An entropy bound for a polygonal well

(a) A particle in the plane has H = −∇² + N² (ħ²/2m = 1), where N = max[|−3x − 2y|, |x − 3y|, |3x + y|]. Enclose its lowest energy E₀.
(b) As in (a), with N = max[|x − 3y|, |4x + y|, |3x + 2y|].

Bounds are rounded outwards (lower ones down, upper ones up). Percentage gaps come from the rounded numbers as printed.

(a) Cut the polygon N ≤ 1 into triangles from the origin, which come in opposite pairs. Half of the polygon's sides are
  −3x − 2y = 1 from (−1/3, 0) to (−1/11, −4/11): area 2/33, |∇N|² = 13
  x − 3y = 1 from (−1/11, −4/11) to (2/5, −1/5): area 9/110, |∇N|² = 10
  3x + y = 1 from (2/5, −1/5) to (1/3, 0): area 1/30, |∇N|² = 10
So its area is A = 2(2/33 + 9/110 + 1/30) = 58/165, and |∇N|² has the mean μ = 2(26/33 + 9/11 + 1/3)/(58/165) = 320/29.

The logarithmic Sobolev inequality and Gibbs's principle give βE₀ ≥ 2 + ln(πβ/Z) for every β > 0, where Z = ∫exp(−βN²) = A/β. The best β makes the right side 2. The logarithmic Sobolev bound is E₀ ≥ 2√(π/A) = 2√(165π/58) = √9570·√π/29 > 5.97.

A maximum exceeds an average, so N² ≥ (1/2)(−3x − 2y)² + (1/2)(x − 3y)² = 5x² + 3xy + 13y²/2. With that oscillator's matrix M, E₀ ≥ √(tr M + 2√det M) = √(23/2 + 2√(121/4)) = 3√10/2 > 4.74, which is worse.

The state exp(−aN²/2) has the energy μa + 1/a. The best width of the trial state gives E₀ ≤ 2√μ = 2√(320/29) = 16√145/29 < 6.65.

So 5.97 ≤ E₀ ≤ 6.65, a gap of 10% of the upper bound. A grid gives about 6.09 (uncertified).

(b) Half of the polygon's sides are
  x − 3y = 1 from (−1/11, −4/11) to (4/13, −3/13): area 19/286, |∇N|² = 10
  4x + y = 1 from (4/13, −3/13) to (1/5, 1/5): area 7/130, |∇N|² = 17
  3x + 2y = 1 from (1/5, 1/5) to (1/11, 4/11): area 3/110, |∇N|² = 13
So its area is A = 2(19/286 + 7/130 + 3/110) = 211/715, and |∇N|² has the mean μ = 2(95/143 + 119/130 + 39/110)/(211/715) = 2766/211.

The logarithmic Sobolev bound is E₀ ≥ 2√(π/A) = 2√(715π/211) = 2√150865·√π/211 > 6.52.

A maximum exceeds an average, so N² ≥ (1/3)(x − 3y)² + (2/3)(4x + y)² = 11x² + 10xy/3 + 11y²/3. With that oscillator's matrix M, E₀ ≥ √(tr M + 2√det M) = √(44/3 + 2√(338/9)) = √(44/3 + 26√2/3) > 5.18, which is worse.

The best width of the trial state gives E₀ ≤ 2√μ = 2√(2766/211) = 2√583626/211 < 7.25.

So 6.52 ≤ E₀ ≤ 7.25, a gap of 10% of the upper bound. A grid gives about 6.67 (uncertified).